An electron in a tetragonal nanocrystal with 8 facets

In nm, the crystal is cut out by x + y + 2z ≤ 9, with its images under all sign changes and the exchange of x and y. Bound the lowest eigenvalue λ of the continuum −∇² with hard walls, and the confinement energy 38.1λ/m meV for an effective mass of m = 0.067 electron masses.

Bounds are rounded outwards (lower ones down, upper ones up). Gaps, percentages and energies in meV come from the printed bounds.

facet | copies | corners | area | distance from (0, 0, 0) | copies×area/distance
x + y + 2z = 9 | 8 | (0, 0, 9/2), (9, 0, 0), (0, 9, 0) | 81√6/4 | 3√6/2 | 108

The volume is 486, and a ball of that volume has a lower level (Faber–Krahn), so λ ≥ 0.4148. A trial state that is constant on scaled copies of the surface gives λ ≤ π²Σ(area/distance)/(3×volume) ≈ π²×108.00/(3×486.00), at most 0.7311.

The section at height z or −z has the area S = 162 − 72z + 8z² for 0 ≤ z ≤ 9/2. By Faber–Krahn in the plane it costs at least V = (2.4048255…)²π/S, so the lowest level of −f″ + Vf is a lower bound. With each slab's least V, integrate −f″ + Vf = 0.377f downwards from f(9/2) = 0:

down to z | largest S | V ≥ | −f′/f
4.25 | 0.5000 | 36.3 | 6.62
4 | 2.000 | 9.08 | 3.52
3.75 | 4.500 | 4.03 | 2.40
3.5 | 8.000 | 2.27 | 1.81
3.25 | 12.50 | 1.45 | 1.44
3 | 18.00 | 1.00 | 1.17
2.75 | 24.50 | 0.741 | 0.979
2.5 | 32.00 | 0.567 | 0.825
2.25 | 40.50 | 0.448 | 0.699
2 | 50.00 | 0.363 | 0.592
1.75 | 60.50 | 0.300 | 0.499
1.5 | 72.00 | 0.252 | 0.416
1.25 | 84.50 | 0.215 | 0.339
1 | 98.00 | 0.185 | 0.268
0.75 | 112.5 | 0.161 | 0.201
0.5 | 128.0 | 0.141 | 0.135
0.25 | 144.5 | 0.125 | 0.069
0 | 162.0 | 0.112 | 0.0023

With no node and f still growing at the middle, λ ≥ 0.377. Among states even under x → −x, y → −y and z → −z, Liu's Crouzeix–Raviart bound (9332 faces) puts the first two levels above 0.501 and 1.15. Given the second, Lehmann–Goerisch turns each Ritz upper bound into a lower one, here with polynomials on 40 tetrahedra:

degree | functions | lower | upper | gap/upper | time
2 | 76 | 0.520 | 0.535 | 2.8% | 20 ms
3 | 229 | 0.52685 | 0.52731 | 0.087% | 30 ms
4 | 512 | 0.527045 | 0.527134 | 0.017% | 50 ms
6 | 1628 | 0.527089 | 0.527103 | 0.0027% | 0.2 s

With 0.527089 ≤ λ ≤ 0.527103, the energy is 299.732 to 299.741 meV, of which Faber–Krahn proves 79% and the slices 72%. The lowest level that is odd under x → −x lies in [0.93845, 0.93868], by the same method, so it is 233.91 to 234.06 meV higher. The lowest level that is odd under z → −z lies in [1.29610, 1.29689], by the same method, so it is 437.29 to 437.76 meV higher.